Barta's bound for the XY model on an 8-site fragment of the square lattice

For 8 spins 1/2, H = Σ (SᵢˣSⱼˣ + SᵢʸSⱼʸ) over 9 bonds: 1–4, 2–3, 3–4, 3–6, 4–5, 4–7, 5–8, 6–7, 7–8. Bound the lowest energy E with total Sᶻ = 0, and the step from E to the lowest energy with Sᶻ = 1.

Bounds are rounded outwards (lower ones down, upper ones up) unless marked “about”, and the stars' minima are rounded down. Errors and the step's range come from the printed bounds.

Rotating the sublattice {1,3,5,7} by π about z (Marshall) makes every exchange element −1/2, so E ≥ min Hψ/ψ for any ψ > 0 on the 70 configurations with 4 spins down. If a counts antiparallel bonds, ψ = 1 has Hψ/ψ = −0.5a. As a is at most 9 and averages 9×2×4×4/(8×7) = 36/7, −4.5 ≤ E ≤ −2.571.

Take ψ = tᵃ with t = 1.12. Exchanging an antiparallel bond's spins adds −½t^(the change in a) to the diagonal energy. The worst configuration at each a:
a | configurations | down spins of the worst | Hψ/ψ
9 | 2 | {1,3,5,7} | −½(2t⁻² + 4t⁻³ + t⁻⁴ + 2t⁻⁵) ≥ −3.106
7 | 6 | {2,4,5,6} | −½(t² + 3t⁻¹ + t⁻² + 2t⁻³) ≥ −3.077
6 | 20 | {2,4,5,7} | −½(3t + 2 + t⁻¹) ≥ −3.127
5 | 18 | {3,4,5,6} | −½(2t² + 3t) ≥ −2.935
4 | 18 | {2,3,4,5} | −½(2t³ + t² + t) ≥ −2.593
3 | 6 | {1,2,3,4} | −½(2t³ + t²) ≥ −2.033
So E ≥ −3.127. Raising t worsens the row a = 6, and lowering it a = 9. Numerically, those values of a hold 38% and 9.8% of the true state's weight.

For comparison, a star of d bonds with Sᶻ = m has its lowest level at −Δ/4 − ½√((d+1)²/4 + (Δ² − 1)m²) if |m| ≤ (d − 1)/2, where Δ = 0 is the zz coupling. Its polarized states, at Δd/4, lie higher. H is the sum of the stars of 1, 2 and 4 bonds around {2,4,6,8}, with the minima −2/4, −½√(1.5² − 1×0.5²) and −½√(2.5² − 1×0.5²), so E ≥ −0.5 − 2×0.708 − 1.225 = −3.141.

The eigenvector certifies −2.77761 ≤ E ≤ −2.77760. Barta's and Rayleigh's bounds, each optimized, with parameters counted after symmetry and errors relative to that upper end:
  tᵃ (1 parameter): −3.125 (13%) and −2.731 (1.7%)
  a factor per bond (9 parameters): −2.908 (4.7%) and −2.765 (0.45%)
  + pairs at distance 2 (19 parameters): −2.815 (1.3%) and −2.7760 (0.058%)
  + all pairs (20 parameters): −2.808 (1.1%) and −2.77690 (0.025%)
Rayleigh's best t is about 1.191, and at its unrounded value Barta's bound is about −3.21.

With 3 spins down, such functions give [−2.687, −2.635]. So by them alone the step lies between −2.687 + 2.7769 = 0.0899 and −2.635 + 2.808 = 0.173. That sector's eigenvector certifies [−2.63659, −2.63658], and the two eigenvectors narrow the difference to [0.14101, 0.14103].